One electron on the bare nuclei of C₃H₄N₂ (SMILES N#CC1CN1)

The 9 nuclei of C₃H₄N₂ are fixed by this idealized Z-matrix, in bohr and degrees:
N1
C2 N1 2.2
C3 C2 2.7 N1 180
C4 C3 2.85 C2 119
N5 C4 2.75 C3 60 C2 110
H6 C3 2.05 C2 115 C4 −145
H7 C4 2.05 C3 120 N5 −105
H8 C4 2.05 C3 118 N5 105
H9 N5 1.95 C3 111 C4 105
One nonrelativistic electron in ℝ³ has H = −½Δ − Σ Zᵢ/rᵢ in atomic units. We enclose the deepest levels of this ion, C₃H₄N₂³⁵⁺.

Bounds are rounded outwards (lower ones down, upper ones up). Percentages come from the printed numbers.

Near a nucleus Z, the other 8 attract by Φ + U₁ + U₂ + …, where the multipole Uₗ has the angular mean square (Mₗrˡ)²/(2l+1), so M₁ is the field. Its 1s level should be near e = −Z²/2 − Φ. Distances are shown rounded, but all sums use them unrounded.
N1: Φ = 6/2.2 + 6/4.9 + 6/6.76 + 7/6.77 + 1/6.06 + 1/6.74 + 1/8.52 + 1/6.46 ≈ 6.459, so e ≈ −30.959. The fields, 1.2 from C2, 0.25 from C3, 0.15 from N5, 0.13 from C4 and 4 more, combine to M₁ = 1.83; M₂ = 0.657 and M₃ = 0.271.
C2: Φ = 7/2.2 + 6/2.7 + 6/4.78 + 7/4.78 + 1/4.02 + 1/5.22 + 1/6.49 + 1/4.90 ≈ 8.921, so e ≈ −26.921. The fields, 1.4 from N1, 0.82 from C3, 0.31 from N5, 0.26 from C4 and 4 more, combine to M₁ = 0.272; M₂ = 1.05 and M₃ = 0.179.
C3: Φ = 7/4.9 + 6/2.7 + 6/2.85 + 7/2.80 + 1/2.05 + 1/4.26 + 1/4.22 + 1/3.95 ≈ 9.468, so e ≈ −27.468. The fields, 0.89 from N5, 0.82 from C2, 0.74 from C4, 0.29 from N1 and 4 more, combine to M₁ = 1.09; M₂ = 0.451 and M₃ = 0.266.
C4: Φ = 7/6.76 + 6/4.78 + 6/2.85 + 7/2.75 + 1/4.19 + 2×1/2.05 + 1/3.93 ≈ 8.410, so e ≈ −26.410. The fields, 0.93 from N5, 0.74 from C3, 0.26 from C2, 0.24 from H7 and 4 more, combine to M₁ = 1.56; M₂ = 0.376 and M₃ = 0.209.
N5: Φ = 7/6.77 + 6/4.78 + 6/2.80 + 6/2.75 + 1/4.13 + 1/4.10 + 1/4.08 + 1/1.95 ≈ 7.857, so e ≈ −32.357. The fields, 0.79 from C4, 0.76 from C3, 0.26 from H9, 0.26 from C2 and 4 more, combine to M₁ = 1.68; M₂ = 0.340 and M₃ = 0.167.

Cutting space into disjoint balls and their exterior, with Neumann conditions, lowers every level. For a nucleus alone in a ball of radius d, the slopes of hydrogen's regular s and p solutions at Zd give floors, in units of Z²: N (d = 0.8) has its first two levels above −0.503×49 and −0.181×49; C (d = 0.9) has its first two levels above −0.504×36 and −0.183×36; H (d = 0.6) has no level under −2.557. In C3's ball the others attract by at most Σ Z/(distance − 0.9) ≈ 7/4 + 6/1.8 + 6/1.95 + 7/1.90 + 1/1.15 + 1/3.36 + 1/3.32 + 1/3.05, which rounds up to 13.7. The exterior's potential is harmonic, so it is lowest on some ball's surface. For each ball, here are that attraction, the floors under its first two levels, and the floor under the potential on its surface.
ball | others | first | second | surface
N1 | 8.6 | −33.3 | −17.5 | −17.4
C2 | 13.1 | −31.3 | −19.7 | −19.8
C3 | 13.7 | −31.9 | −20.3 | −20.4
C4 | 12.0 | −30.2 | −18.6 | −18.7
N5 | 10.6 | −35.3 | −19.5 | −19.4
H9 (the worst H) | 12.1 | −14.7 | – | −13.8
So at most 5 levels lie under ρ = −20.4, set by C3's surface, and the ground energy is at least −35.3, against −648 for the united atom.

With that count, Temple's lower bound lies about σ²/(−20.4 − e) under the energy of a trial function with variance σ². A plain 1s has σ² ≈ M₁²/Z² + 9M₂²/2Z⁴ + 45M₃²/Z⁶. The factor 1 + Σ Uₗ(1/(lZ²) + r/((l+1)Z)), over l ≤ L, cancels those multipoles and gains about 9M₁²/4Z⁴ + 15M₂²/2Z⁶ + 525M₃²/8Z⁸.
N1: σ² ≈ 1.83²/49 + 0.657²/534 + 0.271²/2614 ≈ 0.069, and with every remainder bounded it is at most 0.070, costing 0.070/10.6 = 0.0066. Polarizing gains 0.0031 + 2.8×10⁻⁵ + 8.4×10⁻⁷, and leaves σ² ≤ 0.0013, 0.00014, 9.4×10⁻⁵ for L = 1, 2, 3.
C2: σ² ≈ 0.272²/36 + 1.05²/288 + 0.179²/1037 ≈ 0.0059, and with every remainder bounded it is at most 0.0062, costing 0.0062/6.52 = 0.00095. Polarizing gains 0.00013 + 0.00018 + 1.3×10⁻⁶, and leaves σ² ≤ 0.0041, 8.7×10⁻⁵, 4.8×10⁻⁵ for L = 1, 2, 3.
C3: σ² ≈ 1.09²/36 + 0.451²/288 + 0.266²/1037 ≈ 0.034, and with every remainder bounded it is at most 0.034, costing 0.034/7.07 = 0.0048. Polarizing gains 0.0021 + 3.3×10⁻⁵ + 2.8×10⁻⁶, and leaves σ² ≤ 0.00087, 0.00014, 4.6×10⁻⁵ for L = 1, 2, 3.
C4: σ² ≈ 1.56²/36 + 0.376²/288 + 0.209²/1037 ≈ 0.068, and with every remainder bounded it is at most 0.069, costing 0.069/6.01 = 0.011. Polarizing gains 0.0042 + 2.3×10⁻⁵ + 1.7×10⁻⁶, and leaves σ² ≤ 0.0011, 0.00023, 0.00018 for L = 1, 2, 3.
N5: σ² ≈ 1.68²/49 + 0.340²/534 + 0.167²/2614 ≈ 0.058, and with every remainder bounded it is at most 0.058, costing 0.058/12.0 = 0.0048. Polarizing gains 0.0026 + 7.4×10⁻⁶ + 3.2×10⁻⁷, and leaves σ² ≤ 0.00040, 7.1×10⁻⁵, 5.7×10⁻⁵ for L = 1, 2, 3.

Lehmann's method treats the 5 functions together: if (H−λ)(H−ρ) is negative on the span of m of them, m levels lie between λ and ρ. Terms between sites are bounded by Cauchy–Schwarz. This and Ritz's upper bounds take 0.6 s of interval arithmetic. The table has each level's enclosure without polarization, its widths before rounding as L grows, and the best enclosure.
level | near | L=0 | widths at L=1, 2, 3 | best | width/Φ
1 | N5 | [−32.3618, −32.3569] | 3×10⁻⁵, 5×10⁻⁶, 4×10⁻⁶ | [−32.359567, −32.359561] | 8×10⁻⁵%
2 | N1 | [−30.9656, −30.9589] | 0.0001, 1×10⁻⁵, 8×10⁻⁶ | [−30.962176, −30.962167] | 0.0001%
3 | C3 | [−27.4725, −27.4676] | 0.0001, 2×10⁻⁵, 7×10⁻⁶ | [−27.469796, −27.469788] | 8×10⁻⁵%
4 | C2 | [−26.92240, −26.92145] | 0.0006, 2×10⁻⁵, 1×10⁻⁵ | [−26.92178, −26.92175] | 0.0003%
5 | C4 | [−26.422, −26.409] | 0.0002, 4×10⁻⁵, 3×10⁻⁵ | [−26.41413, −26.41409] | 0.0005%

The N levels spread over at least 1.39, from N5 up to N1. The C levels spread over at least 1.05, from C3 up to C4. To more digits C4's e is in [−26.4098412, −26.4098411], so level 5 lies between 0.00424 and 0.00429 below it. The balls' −35.3 was 9.1% too low.